Γ₈⊗t₂ Jahn–Teller model: fourth level of a sector

An electronic quartet is coupled to three degenerate vibrations aᵢ through Hermitian 4×4 matrices with ΓᵢΓₖ + ΓₖΓᵢ = 2δᵢₖ. Their number of quanta, N = Σaᵢ†aᵢ, has no cut-off, and in units of one quantum
H = N + 0.6ΣᵢΓᵢ(aᵢ + aᵢ†).
Enclose the fourth-lowest eigenvalue E among the states that H connects to a state with no quanta.

Bounds are rounded outwards (lower ones down, upper ones up). Gaps come from the printed numbers.

With A = ΣΓᵢaᵢ, anticommutation gives AA† + A†A = 2N + 3. So repeated A† generates a chain from N = 0, along which A†A takes the values 0, 3, 2, 5, 4, …. In this chain d(n) = ⟨n|H|n⟩ and β(n) = ⟨n−1|H|n⟩², counting sites from 0.
d(2j) = 2j, β(2j) = 0.36(2j).
d(2j+1) = 2j + 1, β(2j+1) = 0.36(2j+3).
Thus d = 0, 1, 2, 3, 4, 5, 6, 7, … and β = 0, 1.08, 0.72, 1.8, 1.44, 2.52, 2.16, 3.24, ….

For any weight q > 0, a link can lower the energy by at most qψ(n)² + (β/q)ψ(n−1)², by a completed square. So H ≥ diag R, with R(n) = d(n) − q(n) − β(n+1)/q(n+1) and q(0) = 0. For the tail, q(2j) = 0.32(2j) and q(2j+1) = 0.32(2j+3) give
R(2j) = 2j − 0.32(2j) − 1.125 = 1.36j − 1.125,
R(2j+1) = 2j + 1 − 0.32(2j+3) − 1.125 = 1.36j − 1.085.
Beyond site 9, R(n) ≥ R(10) = 5.675 ≥ x = 2.54, so there the pivots of H − x, eliminated inwards by p(n) = d(n) − x − β(n+1)/p(n+1), are at least q(n). From q(10) = 3.2, rounding down:
p(9): 6.46 − 3.6/3.2 → 5.335
p(8): 5.46 − 3.96/5.335 → 4.717
p(7): 4.46 − 2.88/4.717 → 3.849
p(6): 3.46 − 3.24/3.849 → 2.618
p(5): 2.46 − 2.16/2.618 → 1.634
p(4): 1.46 − 2.52/1.634 → −0.083
p(3): 0.46 + 1.44/0.083 → 17.809
p(2): −0.54 − 1.8/17.809 → −0.642
p(1): −1.54 + 0.72/0.642 → −0.419
p(0): −2.54 + 1.08/0.419 → 0.037
With three negative pivots, Sylvester's law of inertia allows at most three levels below x, so E ≥ 2.54.

Cutting the chain after site 9 can only raise each level (Ritz). At x = 2.543, rounding up:
p(9): 6.457 → 6.457
p(8): 5.457 − 3.96/6.457 → 4.844
p(7): 4.457 − 2.88/4.844 → 3.863
p(6): 3.457 − 3.24/3.863 → 2.619
p(5): 2.457 − 2.16/2.619 → 1.633
p(4): 1.457 − 2.52/1.633 → −0.086
p(3): 0.457 + 1.44/0.086 → 17.202
p(2): −0.543 − 1.8/17.202 → −0.647
p(1): −1.543 + 0.72/0.647 → −0.43
p(0): −2.543 + 1.08/0.43 → −0.031
Four are negative, so E < 2.543.

Likewise, with more digits and enough sites to converge, for levels 1 to 5:
level | uncoupled | lower | upper
1 | 0 | −0.7546 | −0.7545
2 | 1 | 0.6507 | 0.6508
3 | 2 | 1.7168 | 1.7169
4 | 3 | 2.5417 | 2.5418
5 | 4 | 3.7276 | 3.7277
Levels 3 and 4 stay at least 0.824 apart.

Levels 3 to 5 have the mean spacing D ≈ 1.01. Each row is a separate certificate, whose pivots keep more digits than the worked ones.
last site kept | lower (pivots) | upper (chain cut there) | gap/D | time
3 | 1.59 (tail) | 4.03 | 2.4 | 4 ms
4 | 1.63 (tail) | 3.24 | 1.6 | 4 ms
6 | 2.515 | 2.594 | 0.078 | 4 ms
8 | 2.5405 | 2.5430 | 0.0025 | 4 ms
10 | 2.541708 | 2.541730 | 2.2e-5 | 5 ms
12 | 2.541719504 | 2.541719590 | 8.5e-8 | 5 ms
(tail): set by the least R further out.

The uncertified eigenvector's largest weights are 27% on site 4, 25% on site 5 and 23% on site 2, with ⟨N⟩ ≈ 3.54.